Choosing moments to bound the energy of the dianion of 9,10-diphenylanthracene in the Hubbard model

The neutral parent is C₂₆H₁₈, with the SMILES c1ccc(-c2c3ccccc3c(-c3ccccc3)c3ccccc23)cc1. Its 26 carbons, numbered in that order, have one π orbital each, and the 30 bonds are 1–2–…–18, 19–20–21–22–23–24, 25–26, 1–26, 4–25, 5–24, 6–11, 12–19, 13–18 and 19–24. The Hamiltonian is H = −t Σ hᵢⱼ + U Σ nᵢ↑nᵢ↓, where hᵢⱼ = Σσ (c†ᵢσ cⱼσ + h.c.) hops along a bond. Here t = 1 and U = 4, so energies are in units of t.

E₀ is the lowest energy of this finite lattice model with 28 π electrons. Which of nine families of constraints raise a lower bound on it most cheaply?

Bounds are rounded outwards (lower ones down, upper ones up), and in the table of candidates, shares between 1.5% and 2% are rounded down. Unless stated otherwise, gaps and percentages come from the printed numbers.

The Hückel levels are ±2.562, ±2.170, ±2 (twice), ±1.562, ±1.481, ±1 (six times) and ±0.311, so 28 free electrons close a shell below a gap of 0.689, at a total of −35.55. With the interaction, the best determinant found, which breaks spin symmetry with |n↑ − n↓| up to 0.75, gives E₀ ≤ −7.621, and a matrix-product state of bond dimension 200 gives E₀ ≤ −11.509. Their difference, 3.888, serves as the correlation energy.

A ground state makes the matrix ⟨A†B⟩ positive semidefinite for A, B in any list of operators, and has ⟨A†(Σnᵢ − 28)⟩ = 0, so the least ⟨H⟩ under these conditions is a lower bound. The first list has 1, cᵢσ, nᵢ, nᵢ↑nᵢ↓, cᵢ↑cᵢ↓, the spins Sᵢ and their adjoints. Averaging over spin rotations and the 16 permutations of the atoms that preserve H leaves 553 unknown moments, and the bound is −27.549. No state has the optimal moments found. They make atom 2 empty, single and double with probabilities p₀ = 0.000, p₁ = 0.998 and p₂ = 0.002, for which Cauchy–Schwarz limits √(⟨h₁₂⟩² + ⟨h₂₃⟩²) to √(8p₁)(√p₀ + √p₂) = 0.13, yet they have √(1.283² + 1.390²) = 1.89.

At atom 4 the equations of motion are
  [c₄↑, H] = −c₃↑ − c₅↑ − c₂₅↑ + 4n₄↓c₄↑,
  [n₄↓c₄↑, H] = 4n₄↓c₄↑ − (n₄↓c₃↑ − S⁻₄c₃↓ + c†₃↓c₄↑c₄↓) − (n₄↓c₅↑ − S⁻₄c₅↓ + c†₅↓c₄↑c₄↓) − (n₄↓c₂₅↑ − S⁻₄c₂₅↓ + c†₂₅↓c₄↑c₄↓).
They suggest some of these nine candidates, each taken together with adjoints, spin-rotated images and i ↔ j:
- Hubbard operators: nᵢ↓cᵢ↑ on the 26 atoms
- bond hops: c†ᵢσ cⱼσ′ on the 30 bonds
- spin-dressed electrons: Sᶻᵢcⱼ↑ + S⁻ᵢcⱼ↓ on the 30 bonds
- charge-dressed electrons: nᵢcⱼ↑ on the 30 bonds
- pair-dressed holes: c†ⱼ↓cᵢ↑cᵢ↓ on the 30 bonds
- spin-3/2 operators: S⁺ᵢcⱼ↓ on the 30 bonds
- distant spin dressings: Sᶻᵢcₖ↑ + S⁻ᵢcₖ↓ on the 42 pairs i, k two bonds apart
- three-site density matrices: ρ ⪰ 0 on the 42 connected triples
- stationarity conditions: ⟨[H, A†B]⟩ = 0, true of any eigenstate, for A and B of the form cᵢ↑ or nᵢ↓cᵢ↑

Each round tries every candidate left. The table gives the share of the remaining gap that it closes, and in brackets the moments that it adds. Of those that close at least 2% and a third of the round's largest share, the best per added moment is kept. A row ends when its family is kept, and too large means over 3500 moments. Nothing tried in round 4 reaches 2%, so we stop there. Figures for sets whose bounds aren't printed use unrounded values.

candidate | round 1 | round 2 | round 3 | round 4
Hubbard operators | 82% (221)
bond hops | 71% (794) | <0.1% (778) | 1% (745) | 0.4% (679)
spin-dressed electrons | 0% (640) | 45% (899)
charge-dressed electrons | 47% (640) | 12% (899) | 8% (1468) | too large
pair-dressed holes | 39% (622) | 1% (890) | 1.9% (1459) | too large
spin-3/2 operators | 0% (391) | 0% (373) | 4% (295) | 0% (295)
distant spin dressings | 0% (1045) | 23% (1373) | too large | too large
three-site density matrices | 69% (796) | 25% (738) | 17% (618)
stationarity conditions | 0% (268) | 0.1% (201) | 0.1% (201) | 1.9% (182)

round | added | moments | largest block | seconds for the kept set | E₀ ≥ | gap/correlation energy
1 | Hubbard operators | 774 | 16 | 0.8 | −14.471 | 76%
2 | spin-dressed electrons | 1673 | 32 | 4.6 | −13.146 | 42%
3 | three-site density matrices | 2291 | 32 | 10 | −12.864 | 35%

The spin-dressed electrons work together with the Hubbard operators: they raise the bound by under 0.001 in round 1, but by 1.325 in round 2. Once the Hubbard operators are in, the gain from bond hops falls from 11.370 to under 0.001. Leaving one family out of the final set multiplies its gap by 1.98 (Hubbard operators), 1.64 (spin-dressed electrons) and 1.21 (three-site density matrices).

Here are some uncertified moments of the optima found, beside the symmetry-averaged trial state's. Spin correlations are left out where the energy needn't fix them yet.

moment | round 1 | round 2 | round 3 | trial state
⟨n₁⟩ | 1.077 | 1.070 | 1.053 | 1.064
⟨n₂⟩ | 1.074 | 1.060 | 1.048 | 1.039
⟨n₃⟩ | 1.073 | 1.070 | 1.070 | 1.067
⟨n₄⟩ | 1.088 | 1.085 | 1.095 | 1.084
⟨n₅⟩ | 1.081 | 1.119 | 1.142 | 1.201
⟨n₆⟩ | 1.083 | 1.087 | 1.100 | 1.079
⟨n₇⟩ | 1.072 | 1.076 | 1.077 | 1.082
⟨n₁↑n₁↓⟩ | 0.146 | 0.146 | 0.141 | 0.156
⟨n₂↑n₂↓⟩ | 0.147 | 0.142 | 0.141 | 0.141
⟨n₃↑n₃↓⟩ | 0.138 | 0.144 | 0.151 | 0.159
⟨n₄↑n₄↓⟩ | 0.172 | 0.175 | 0.190 | 0.197
⟨n₅↑n₅↓⟩ | 0.152 | 0.194 | 0.215 | 0.277
⟨n₆↑n₆↓⟩ | 0.165 | 0.178 | 0.192 | 0.192
⟨n₇↑n₇↓⟩ | 0.138 | 0.150 | 0.157 | 0.170
⟨h₁₂⟩ | 1.073 | 1.041 | 1.058 | 1.031
⟨h₂₃⟩ | 1.102 | 1.094 | 1.100 | 1.128
⟨h₃₄⟩ | 0.973 | 0.937 | 0.959 | 0.919
⟨h₄₅⟩ | 0.839 | 0.856 | 0.866 | 0.922
⟨h₅₆⟩ | 0.879 | 0.866 | 0.873 | 0.825
⟨h₆₇⟩ | 0.978 | 0.976 | 1.000 | 1.022
⟨h₆,₁₁⟩ | 0.882 | 0.867 | 0.868 | 0.875
⟨S₁·S₂⟩ | – | −0.347 | −0.303 | −0.286
⟨S₂·S₃⟩ | – | −0.376 | −0.331 | −0.338
⟨S₃·S₄⟩ | – | −0.278 | −0.233 | −0.200
⟨S₄·S₅⟩ | – | −0.230 | −0.176 | −0.159
⟨S₅·S₆⟩ | – | −0.227 | −0.183 | −0.125
⟨S₆·S₇⟩ | – | −0.295 | −0.256 | −0.251

With the multipliers checked in interval arithmetic, the families kept give −12.864 ≤ E₀ ≤ −11.509. For other values of U, here is the bracket with the first list and Hubbard operators, and the share of it that one more family closes. Families that would need 1800 moments or more in the original model are left out.

U | 1 | 2 | 8 | 16
E₀ ≤ | −28.296 | −21.911 | 2.894 | 22.927
E₀ ≥ | −28.810 | −23.304 | −1.435 | 18.384
bond hops | 0.4% | 1% | 0% | 0%
spin-dressed electrons | 47% | 50% | 41% | 45%
charge-dressed electrons | 22% | 17% | 12% | 24%
pair-dressed holes | 3% | 2% | 1% | 1%
spin-3/2 operators | 0% | 0% | 0% | 0%
three-site density matrices | 10% | 17% | 41% | 61%
stationarity conditions | <0.1% | 0.1% | 0.1% | 0.2%